Is there a bond in the 2pσ state of BeLi⁶⁺?

An electron in ℝ³ has H = −½Δ − 4/r_A − 3/r_B in atomic units, with A and B fixed R apart. In ξ = (r_A+r_B)/R and η = (r_B−r_A)/R, the level that becomes 2p in the united atom, 2pσ, has axial angular momentum m = 0, no node in ξ and one node in η. With its energy E(R), does W = E + 12/R have a well, or dip under its limit at infinite R?

Bounds are rounded outwards (lower ones down, upper ones up), with distances after "good to" rounded up. The percentage and the limit on t come from the printed numbers, and are rounded down.

1sσ and 2pσ never cross, so at large R they end at −8 (n = 1 on A) and −9/2 (n = 1 on B), 2pσ with parabolic numbers n₁ = 0, n₂ = 0. There W ≈ −9/2 + 8/R (uncertified), which repels at long range through the charges 4 and 2 of the fragments.

With E = −2p²/R², 2r_Ar_B(H−E) is the sum of X = −∂(ξ²−1)∂ + p²(ξ²−1) − 7Rξ on ξ > 1 and Y = −∂(1−η²)∂ + p²(1−η²) − Rη on |η| < 1. X's lowest eigenvalue α and Y's second β grow with p and cancel at the level, so 2pσ lies above a trial energy exactly when α + β > 0 there. On Laguerre and Legendre series, X and Y are diagonal plus a sum of squares. Dropping the squares beyond a cut gives exact floors under α and β, and zeroing the coefficients beyond it gives ceilings. At R = 13.3, cuts at N Laguerre and L Legendre terms give:
N | L | W ≥ | W ≤ | above −9/2?
2 | 5 | −15.690 | −2.157 | undecided
2 | 7 | −9.454 | −3.123 | undecided
2 | 9 | −5.579 | −3.655 | undecided
2 | 11 | −4.170 | −3.848 | yes
2 | 13 | −3.932 | −3.891 | yes
2 | 15 | −3.902 | −3.897 | yes

By the virial theorem the product RE falls as R grows, with slope −⟨−½Δ⟩. So a floor under E at R keeps W ≥ −9/2 inwards as far as (RE + 12)/(−9/2). From R = 15:
E(15) ≥ −4.77, so RW ≥ 15×(−4.77) + 12 = −59.55, good to 13.3.
E(13.3) ≥ −4.81, so RW ≥ 13.3×(−4.81) + 12 = −51.973, good to 11.6.
E(11.6) ≥ −4.85, so RW ≥ 11.6×(−4.85) + 12 = −44.26, good to 9.9.
E(9.9) ≥ −4.91, so RW ≥ 9.9×(−4.91) + 12 = −36.609, good to 8.2.
E(8.2) ≥ −4.99, so RW ≥ 8.2×(−4.99) + 12 = −28.918, good to 6.5.
E(6.5) ≥ −5.12, so RW ≥ 6.5×(−5.12) + 12 = −21.28, good to 4.8.
E(4.8) ≥ −5.34, so RW ≥ 4.8×(−5.34) + 12 = −13.632, good to 3.1.
E(3.1) ≥ −5.8, so RW ≥ 3.1×(−5.8) + 12 = −5.98, good to 1.4.
E(1.4) ≥ −7.36, so RW ≥ 1.4×(−7.36) + 12 = 1.696, which isn't negative.
These 9 steps (60 ms) prove W ≥ −9/2 for all R ≤ 15. They exclude neither a well above −9/2 nor one beyond 15. The 8/R alone would allow steps of 8/(9/2) ≈ 1.78; the first is 1.7, and the shortest but the last 1.7.

At R = 13.3, E ≤ −4.8007 lies at least 0.3 under −9/2, which is at least 33.2% of the repulsion 12/13.3. Multiplying both charges by t and dividing R by t multiplies E by t² and the repulsion by t³, so 2pσ would dip under its limit for t < 0.332.